Anharmonic zero-point energy of iodoarsine

In dimensionless normal coordinates q ∈ ℝ⁶, without rotational and Coriolis terms, model iodoarsine (SMILES [AsH2]I) by H = Σωᵢ(pᵢ² + qᵢ²)/2 + V₃ + V₄ + 3Σqᵢ⁶, with pᵢ = −i∂ᵢ. In cm⁻¹, ω₁ = 2174 (As–H stretch), ω₂ = 2163 (As–H stretch), ω₃ = 999 (bend), ω₄ = 675 (bend), ω₅ = 664 (bend) and ω₆ = 229 (As–I stretch), and

V₃ = −441q₁²q₂ + 33q₁²q₃ − 312q₁q₄q₅ − 149q₂³ + 49q₂q₃² + 154q₂q₄² − 36q₂q₄q₆ + 164q₂q₅² − 24q₃q₄² + 27q₃q₅² − 17q₄²q₆ − 27q₄q₅² − 18q₅²q₆ − 8.1q₆³,
V₄ = 14(q₁⁴ + q₂⁴) + 79q₁²q₂² − 37q₁²q₃² − 48(q₁²q₄² + q₁²q₅²) − 0.68q₁²q₆² + 190q₁q₂q₄q₅ − 29q₂²q₃² − 44q₂²q₄² − 51q₂²q₅² + 0.92q₂²q₆² − 0.33q₃⁴ + 3.5q₃²q₄² + 1.8q₃²q₅² + 6.8q₄⁴ + 39q₄²q₅² + 1.2q₄²q₆² + 7.8q₅⁴ + 0.46q₆⁴.

These are the leading terms, rounded, of a fit to B3LYP/def2-TZVPP gradients, and the sextic wall is added by hand. Bound the lowest eigenvalue E. All claims are about this model, not about experiment.

Bounds, including any figure marked "at least", are rounded outwards (lower ones down, upper ones up), and the threshold for t is rounded up. Widths and percentages come from the printed numbers.

The wall is needed. Without it, the potential along q = t(0, 0, 1, 0, 0, 0) is 499.5t² − 0.33t⁴, negative beyond t = 39.0, so a wave packet moved out there has arbitrarily low energy.

The harmonic ground state has energy 3452, plus ¾(28 − 0.33 + 6.8 + 7.8 + 0.46) + ¼(79 − 37 − 96 − 0.68 − 29 − 44 − 51 + 0.92 + 3.5 + 1.8 + 39 + 1.2) = −1.0175 from V₄ and 33.75 from the wall. So E ≤ 3484.7325. At second order, V₃'s mean slopes lower this by 260.5²/4326 + 18²/1998 + 13.5²/1350 + 29.65²/458 = 17.9032, and its three-quantum states by 17.7589 (7.4674 from q₁²q₂). The result, 3449.0704, is no bound.

For polynomials Wᵢ(q), ‖(∂ᵢ + Wᵢ)ψ‖² ≥ 0 says that pᵢ² ≥ ∂ᵢWᵢ − Wᵢ². So E ≥ L if the potential plus Σωᵢ(∂ᵢWᵢ − Wᵢ²)/2 − L is a sum of squares. A semidefinite program finds W and Gram matrices of sizes 50 and 34, which are then made exact and checked. The slack is the distance from L to the best upper bound, 3448.98, relative to the 35.8 by which the harmonic state lies above that.

terms in Wᵢ | coefficients | L | slack | time
linear | 24 | 1975.8 | 4120% | 1.5 s
linear, and qᵢ², qᵢ³ | 34 | 2579.0 | 2430% | 1.4 s
any quadratic (without qᵢ³) | 92 | 2605.3 | 2360% | 1.2 s
cubic in qᵢ and one other mode | 132 | 3316.7 | 369% | 1.2 s
any cubic | 268 | 3432.4 | 46% | 3.7 s

Ritz's method gives E ≤ 3465.84 with up to 2 quanta (28 states), 3449.39 with up to 4 quanta (210 states), 3449.07 with up to 6 quanta (924 states) and 3448.98 with up to 10 quanta (8008 states).

The last certificate's largest terms are

W₁ ≈ 0.997q₁ − 0.136q₁q₂ − 0.075q₄q₅ + 0.022q₂q₄q₅
W₂ ≈ 0.993q₂ − 0.096 − 0.067q₂² − 0.06q₁²
W₃ ≈ 1.004q₃ + 0.031q₂q₃ − 0.029q₁²q₃ − 0.017q₂²q₃
W₄ ≈ 0.999q₄ − 0.108q₁q₅ + 0.106q₂q₄ + 0.048q₁q₂q₅
W₅ ≈ 0.994q₅ + 0.116q₂q₅ − 0.11q₁q₄ + 0.048q₁q₂q₄
W₆ ≈ 1.03q₆ − 0.089 + 0.036q₆³ − 0.029q₆²

To first order, −441q₁²q₂ calls for 2·(−441)/6511 = −0.14 as the coefficient of q₁q₂ in W₁; the optimum has −0.14. The dual program is a relaxation: it minimizes the energy over moments of q that obey just these inequalities. The next table gives the fall in L when one Wᵢ alone is kept linear, and uncertified moments for linear W / cubic W / the best Ritz state.

mode | loss | ⟨q⟩ | ⟨q²⟩ | ⟨q⁴⟩
1 (2174) | 96 | 0 | 0.864 / 0.518 / 0.511 | 6.73 / 0.77 / 0.78
2 (2163) | 110 | −0.204 / 0.119 / 0.115 | 0.884 / 0.531 / 0.521 | 6.72 / 0.82 / 0.82
3 (999) | 3.5 | −0.046 / −0.019 / −0.018 | 0.701 / 0.506 / 0.499 | 4.40 / 0.77 / 0.73
4 (675) | 6.0 | 0.047 / 0.020 / 0.019 | 1.386 / 0.494 / 0.485 | 16.95 / 0.75 / 0.69
5 (664) | 6.2 | 0 | 1.403 / 0.496 / 0.487 | 17.69 / 0.76 / 0.69
6 (229) | 3.6 | 0.191 / 0.107 / 0.099 | 0.650 / 0.478 / 0.464 | 0.75 / 0.69 / 0.62

Of the first row's slack, the second row (one-mode terms) removes 41%, and the fourth (those and pairs of modes) 91%. For this model of iodoarsine, 3432.4 ≤ E ≤ 3448.98, a width of 0.48% of E. The harmonic value 3452 is too high by at least 3.0, and the second-order one is too high by at least 0.090. With the wall raised from 3, the same methods give [3472, 3505] (width 33) at 9 and [3581, 3648] (width 67) at 30.

Gaps and ratios use the printed bounds unless stated. Intermediate decimals and uncertified values are each rounded from full precision, but the second-order result uses the printed terms. The final lower bound is the row 'any cubic', and needs its whole certificate, not just the terms printed.